Extinction rate of a population with splitting and death by crowding

Each site of an infinite chain is empty (0) or holds a particle (1). Strings of adjacent sites change as follows:
1 → 0 at rate 1
010 → 101 at rate 1
111 → 101 at rate 0.75
Bound the gap α above the empty state: the supremum of the rates at which the mean particle number decays exponentially from every finite start.

Bounds are rounded outwards (lower ones down, upper ones up). The percentage width comes from the printed bounds.

Let [w] count the occurrences of a pattern w, with * for any site, and let a prime denote the expected rate of change. Empty sites can be eliminated, as in [10] = [1] − [11]. Then
[1]′ = −2[11] + 0.25[111]
[11]′ = −2[11] + 2[1*1] − 3.5[111] − [1*11] − [11*1] + 2[1111]
[1*1]′ = [1] − 2[11] − 4[1*1] + 3[111] + 2[1**1] − 3.5[1111] − [1**11] + [1*111] − [11**1] + [111*1]
[111]′ = −3.75[111] + [1*11] + [11*1] − 3.5[1111] − 2[11*11] + 2[11111]

Lower bounds. These equations need not close. It is enough to find a combination F, at least a multiple of the particle number, with F′ ≤ −γF in every finite configuration; then α ≥ γ.
- F = [1] has F′ = −2[11] + 0.25[111]. On the configurations 1, 11, 101, 111, 1001, 1011, 1101, 1111, −F′/F is 0, 1.00, 0, 1.25, 0, 0.67, 0.67, 1.38. In general −F′ = 1.75[11] + 0.25[011] ≥ 0, which does not show decay.
- F = 15[1] − 8[11] − 4[1*1] + 4[111] = 7[1] + 4[01] + 4[001] has F′ = −4[1] − 6[11] + 4.75[111] − 8[1**1] + 12[1*11] + 12[11*1] − 16[1111] + 4[1**11] − 4[1*111] + 4[11**1] − 8[11*11] − 4[111*1] + 8[11111]. On the configurations 1, 11, 101, 111, 1001, 1011, 1101, 1111, −F′/F is 0.27, 0.64, 0.31, 0.66, 0.53, 0.42, 0.42, 0.68. In general −F′ − 0.26F = 0.1[1] + 1.12[11] + 2.21[111] + 1.04[0101] + 4[1001] + 2.96[1100] + 4[00011] + 4[01001] ≥ 0, so α ≥ 0.26.

Upper bounds. Ending the process once its particles span more than 3 sites only speeds the decay. The shapes 1, 11, 101, 111 then have the generator G = [[−2,0,1,0], [2,−2,0,0], [2,0,−4,0], [0,2,1.75,−3.75]]. The vector f = (7, 18, 5, 18) has −Gf = (9, 22, 6, 22.75) ≤ 1.29f, so α ≤ 1.29. Widths 2, 4, 6, 9, 12 with f optimized give 2.00, 0.738, 0.495, 0.418, 0.3990 (the last in 3 s).

An F with F′ ≥ −γF likewise gives α ≤ γ. Linear programs over the patterns up to each length, verified in integers, give:
length | α ≥ | α ≤ | seconds
1 | none | 1.75 | 0.2
2 | none | 0.764 | 0.2
3 | 0.290 | 0.618 | 0.2
4 | 0.346 | 0.506 | 0.2
5 | 0.380 | 0.456 | 0.4
6 | 0.3893 | 0.429 | 0.7
8 | 0.3919 | 0.406 | 11

So 0.3919 ≤ α ≤ 0.3990, a width of 1.8% of the upper bound. Of the lengths tried, 3 is the first to prove exponential extinction.